Consistent marginals for the spin-(½, 1) Heisenberg chain with three-site exchange

Each cell n ∈ ℤ has spins aₙ and bₙ of lengths ½ and 1 (ħ = 1), and

H = Σₙ [aₙ·bₙ + bₙ·aₙ₊₁ + 0.1 {aₙ·bₙ, bₙ·aₙ₊₁}],

where braces are an anticommutator. Bound the ground-state energy per cell, e, by requiring a cluster's density matrix to look translation invariant.

Gaps and percentages come from the printed, rounded numbers, unless stated otherwise.

On the consecutive sites a₁, b₁, a₂, b₂, a₃, b₃ (written a₁…b₃), sharing each term equally among its copies gives

K = (1/3) (a₁·b₁ + a₂·b₂ + a₃·b₃) + (1/2) (b₁·a₂ + b₂·a₃) + (1/20) ({a₁·b₁, b₁·a₂} + {a₂·b₂, b₂·a₃}),

whose translates add up to H. The lowest sectors of K begin at −1.287 for total spin ½ (13 multiplets), −1.44111 for 3/2 (17) and −1.145 for 5/2 (12). So e ≥ −1.4412 (bounds are verified and rounded outwards). Averaged over translations, the true state has the same reduced density matrix (marginal) on a₁…b₂ and a₂…b₃, and minimizing ⟨K⟩ under that condition raises the bound to −1.3729. To see what matters, each row below requires one more operator to have the same mean on all its copies in the cluster. Each was picked for its gain and simplicity, from up to 13 tried at that step.

operator | copies' means in the previous optimal density matrix | e ≥ | part of the full gain so far | lost if only this row is dropped (from unrounded values)
aₙ·bₙ | −0.97, −0.53, −0.67 | −1.3858 | 81% | 62%
aₙ·bₙ₊₁ | −0.60, −0.35 | −1.3783 | 92% | 18%
bₙ·bₙ₊₁ | 0.886, 0.942 | −1.3735 | 99% | 7%

The multipliers of these conditions add terms that cancel between translates. Rounded, they give the certificate

K′ = 0.15 a₁·b₁ + 0.45 a₂·b₂ + 0.4 a₃·b₃ + 0.5 b₁·a₂ + 0.5 b₂·a₃ + 0.05 {a₁·b₁, b₁·a₂} + 0.05 {a₂·b₂, b₂·a₃} − 0.1 a₁·b₂ + 0.1 a₂·b₃ − 0.1 b₁·b₂ + 0.1 b₂·b₃.

The lowest sectors of K′ begin at −1.308 for total spin ½, −1.37591 for 3/2 and −1.371 for 5/2. So e ≥ −1.3760. The last row's −1.3735 uses the multipliers before rounding, and the full −1.3729 uses all the conditions, in separate certificates.

On b₁…b₄, equal shares give −1.3901, and equal marginals on b₁…b₃ and b₂…b₄ give −1.3659.

operator | copies' means in the previous optimal density matrix | e ≥ | part of the full gain so far | lost if only this row is dropped (from unrounded values)
aₙ·bₙ | −0.62, −0.73, −0.84 | −1.3779 | 50% | 13%
bₙ·bₙ₊₁ | 0.94, 0.86, 0.93 | −1.37311 | 70% | 11%
bₙ·aₙ₊₂ | −0.329, −0.400 | −1.3707 | 80% | 12%
aₙ·bₙ₊₁ | −0.381, −0.314 | −1.3695 | 85% | 12%
bₙ·aₙ₊₁ | −0.737, −0.724, −0.732 | −1.3668 | 96% | 13%
{aₙ·bₙ₊₁, bₙ₊₁·bₙ} (anticommutator) | −1.086, −1.101 | −1.3665 | 98% | 0.9%
{bₙ₊₁·bₙ, bₙ·aₙ₊₂} (anticommutator) | −1.103, −1.087 | −1.3663 | 98% | 0.9%

Rounded, the multipliers of these conditions give

K″ = 0.13 a₂·b₂ + 0.845 a₃·b₃ + 0.025 a₄·b₄ + 0.025 b₁·a₂ + 0.845 b₂·a₃ + 0.13 b₃·a₄ + 0.05 {a₂·b₂, b₂·a₃} + 0.05 {a₃·b₃, b₃·a₄} + 0.035 b₁·b₂ − 0.07 b₂·b₃ + 0.035 b₃·b₄ + 0.13 b₁·a₃ − 0.13 b₂·a₄ − 0.13 a₂·b₃ + 0.13 a₃·b₄ + 0.03 {a₂·b₃, b₃·b₂} − 0.03 {a₃·b₄, b₄·b₃} − 0.03 {b₂·b₁, b₁·a₃} + 0.03 {b₃·b₂, b₂·a₄}.

The lowest sectors of K″ begin at −1.354 for total spin ½, −1.363 for 3/2 and −1.3665 for 5/2. So e ≥ −1.3665. The last row's −1.3663 uses the multipliers before rounding, and the full −1.3659 uses all the conditions, in separate certificates.

Matrix-product states of bond dimension χ give e ≤ −1.3546 (χ = 2), −1.36313 (χ = 4) and −1.36343 (χ = 8 to 32). The best product state found has −0.95000, so the correlation energy is about 0.41343. The table's three lower bounds impose no condition, equal means for the terms of H, and equal marginals. The gap from the third to −1.36343 is given relative to the correlation energy.

best cluster tried of each length | states | no condition | terms of H | marginals | gap | time
a₁b₁a₂ | 12 | −1.8 | −1.8 | −1.8 | 106% | 0.2 s
a₁…b₂ | 36 | −1.466 | −1.413 | −1.413 | 12% | 0.03 s
b₁…b₃ | 108 | −1.409 | −1.384 | −1.384 | 5.0% | 0.05 s
a₁…b₃ | 216 | −1.4412 | −1.384 | −1.3729 | 2.3% | 0.09 s
b₁…b₄ | 648 | −1.3901 | −1.375 | −1.3659 | 0.60% | 0.2 s
a₁…b₄ | 1296 | −1.423 | −1.375 | −1.3659 | 0.60% | 0.3 s
b₁…b₅ | 3888 | −1.383 | −1.3707 | −1.36412 | 0.17% | 3 s

Hence −1.36412 ≤ e ≤ −1.36343. The lower bound comes from the marginals on b₁…b₅, by a separate certificate that is not printed. On b₁…b₅, operators outside H close 91% of the gap left at −1.3707.

uncertified mean | optimum on 6 spins | on 9 | trial state
aₙ·bₙ | −0.730 | −0.726 | −0.726
bₙ·aₙ₊₁ | −0.730 | −0.726 | −0.726
{aₙ·bₙ, bₙ·aₙ₊₁} | 0.872 | 0.885 | 0.887
aₙ·bₙ₊₁ | −0.395 | −0.334 | −0.327
bₙ·bₙ₊₁ | 0.902 | 0.871 | 0.867

The optimum has entropy 2.00 bits on a₁…b₃ but 2.42 on a₁…b₂, a drop that no translation-invariant state can have.

With coefficient g on O = {aₙ·bₙ, bₙ·aₙ₊₁}, equal marginals within a₁…b₄ and freshly optimized trial states with χ ≤ 16 give:

g | e ≥ | e ≤ | product state | gap | ⟨O⟩ at the optimum | in the trial state
0.05 | −1.4105 | −1.4082 | −0.9750 | 0.53% | 0.903 | 0.907
0.1 | −1.3659 | −1.36343 | −0.95000 | 0.60% | 0.881 | 0.887
0.15 | −1.3224 | −1.3196 | −0.9250 | 0.71% | 0.854 | 0.863
0.2 | −1.2805 | −1.2772 | −0.9000 | 0.87% | 0.820 | 0.833
0.3 | −1.2033 | −1.1980 | −0.8500 | 1.5% | 0.715 | 0.744